Classical spins with Kitaev and off-diagonal terms on the kagome lattice, with J₁, K₁, Γ₁ and J₃

The infinite kagome lattice consists of the integer points (x, y) with x and y not both even, with metric R² = x² + xy + y². Each site has a classical unit vector S in three dimensions, and each pair of class 1 has the energy J₁ S·S′ + K₁ S_γS′_γ − Γ₁ n_αn_β(S_αS′_β + S_βS′_α) and each pair of class 3 has the energy J₃ S·S′. For the separation (x, y) from S to S′, n is the shortest integer vector along (x + y, −x, −y), γ is the axis on which n vanishes, and α, β are the axes on which n is not zero.

class | R² | example | pairs per site
1 | 1 | (1,0) to (0,1) | 2
3 | 4 | (0,1) to (2,1), a site at its midpoint | 2

Bound the ground-state energy per site, E₀, for (J₁, K₁, Γ₁, J₃) = (4, 5, 1, 2), (−6, −6, −4, −1), (−1, −3, 5, 2) and (2, 5, −2, 1).

Decimal bounds are rounded outwards (lower ones down, upper ones up). Gaps come from the printed bounds.

The Luttinger–Tisza method relaxes |S| = 1 on every site to ⟨|S|²⟩ = 1 on average. The energy is then a quadratic form in Fourier modes, so E₀ ≥ min λ(k), where λ is the lowest eigenvalue of Λ = ½ Σ M e^(ik·r), summed over the separations r from one sublattice to another, with M the matrix of a bond S·MS′. Here k·r = ux + vy, and the sublattices are those of (0,1), (1,0) and (1,1). The nonzero upper entries are
Λ(1x,1x) = Λ(1y,1y) = Λ(1z,1z) = J₃(cos 2u + cos(2u−2v))
Λ(1x,2x) = J₁ cos(u−v) + K₁ cos(u−v)
Λ(1x,3x) = Λ(1y,3y) = J₁ cos u
Λ(1x,3y) = Λ(1y,3x) = Γ₁ cos u
Λ(1y,2y) = Λ(1z,2z) = J₁ cos(u−v)
Λ(1y,2z) = Λ(1z,2y) = Γ₁ cos(u−v)
Λ(1z,3z) = J₁ cos u + K₁ cos u
Λ(2x,2x) = Λ(2y,2y) = Λ(2z,2z) = J₃(cos(2u−2v) + cos 2v)
Λ(2x,3x) = Λ(2z,3z) = J₁ cos v
Λ(2x,3z) = Λ(2z,3x) = Γ₁ cos v
Λ(2y,3y) = J₁ cos v + K₁ cos v
Λ(3x,3x) = Λ(3y,3y) = Λ(3z,3z) = J₃(cos 2u + cos 2v)

Symmetric points of the zone, with some exact eigenvalues, are:
k₁ = (0°, 0°): 2J₃ − J₁ − K₁ − Γ₁, and eight more
k₂ = (90°, 0°): −2J₃ (×3), −J₁ − Γ₁, −J₁ − K₁, J₁ − Γ₁, Γ₁ − J₁, J₁ + K₁, J₁ + Γ₁
k₃ = (−60°, 60°): (J₁ + K₁ + Γ₁ − 2J₃)/2, and eight more

For (4, 5, 1, 2), the largest singular value of M is 9 in class 1 and 2 in class 3, so term by term E₀ ≥ −2·9 − 2·2 = −22.
In floating point, λ = −6, −9, −8.4641 at the symmetric points. The least found is −9.0037, at k = (96.4°, 12.8°). A grid of N steps along each reciprocal period misses at most B(2π/N)²/8, where B sums bounds on Λ's second derivatives in those phases. With B = 15, the grids N = 8, 64, 8192 (refined only where needed, in interval arithmetic) have the least λ = −9, −9.0035, −9.00368, and so prove E₀ ≥ −10.2, −9.022, −9.0037, in 0.9 s.
Noncoplanar spins with periods (4,0), (0,4), pointing along [1,1,0] at (1,0); [−1,0,−1] at (0,1); [0,−1,1] at (1,1); [−1,−1,0] at (3,0); [1,0,−1] at (2,1); [−1,1,0] at (1,2); [1,0,1] at (0,3); [0,1,1] at (3,1); [0,−1,−1] at (1,3); [1,−1,0] at (3,2); [−1,0,1] at (2,3); [0,1,−1] at (3,3), have energies per site, coupling by coupling, of (−4, −5, 0, 0) and E = −9. So −9.0037 ≤ E₀ ≤ −9. Relative to the size of the upper bound, the gaps were 144% (terms) and 0.041% (Luttinger–Tisza).

For (−6, −6, −4, −1), the largest singular value of M is 12 in class 1 and 1 in class 3, so term by term E₀ ≥ −2·12 − 2·1 = −26.
Here λ = −23.3808, −12, −7 at the symmetric points. The least found is −23.3808, at k₁. With B = 15, the grids N = 8, 64, 8192 each have the least λ = −23.3808, and so prove E₀ ≥ −24.6, −23.399, −23.3809.
Noncoplanar spins with periods (2,0), (0,2), pointing along [−398,−398,−357] at (1,0); [−398,−357,−398] at (0,1); [−357,−398,−398] at (1,1), have energies (−11.9546, −4.2787, −5.1475, −2) and E ≤ −23.3808. So −23.3809 ≤ E₀ ≤ −23.3808. The gaps were 11% (terms) and 0.00043% (Luttinger–Tisza, all from the grid and rounding).

For (−1, −3, 5, 2), the largest singular value of M is 6 in class 1 and 2 in class 3, so term by term E₀ ≥ −2·6 − 2·2 = −16.
Here λ = −4.3576, −6, −7.1085 at the symmetric points. The least found is −7.1085, at k₃. With B = 14, the grids N = 8, 64, 8192 have the least λ = −6.9778, −7.1064, −7.108495, and so prove E₀ ≥ −8.06, −7.124, −7.1085, in 0.2 s.
Noncoplanar spins, optimized in the 9-site cell with periods (2,2), (−2,4) (directions not listed), have energies (−0.296881, −0.574911, −3.669196, −1.977710) and E ≤ −6.5186. So −7.1085 ≤ E₀ ≤ −6.5186. The gaps were 145% (terms) and 9.0% (Luttinger–Tisza).

For (2, 5, −2, 1), the largest singular value of M is 7 in class 1 and 1 in class 3, so term by term E₀ ≥ −2·7 − 2·1 = −16.
Here λ = −6.1947, −7, −5.6368 at the symmetric points. The least found is −7, at k₂. With B = 19/2, the grids N = 8, 64, 8192 each have the least λ = −7, and so prove E₀ ≥ −7.74, −7.012, −7.0001, in 0.3 s.
Noncoplanar spins with periods (4,0), (0,4), pointing along [−1,−1,0] at (1,0); [1,0,1] at (0,1); [0,1,−1] at (1,1); [1,1,0] at (3,0); [−1,0,1] at (2,1); [1,−1,0] at (1,2); [−1,0,−1] at (0,3); [0,−1,−1] at (3,1); [0,1,1] at (1,3); [−1,1,0] at (3,2); [1,0,−1] at (2,3); [0,−1,1] at (3,3), have energies (−2, −5, 0, 0) and E = −7. So −7.0001 ≤ E₀ ≤ −7. The gaps were 129% (terms) and 0.0014% (Luttinger–Tisza, all from the grid and rounding).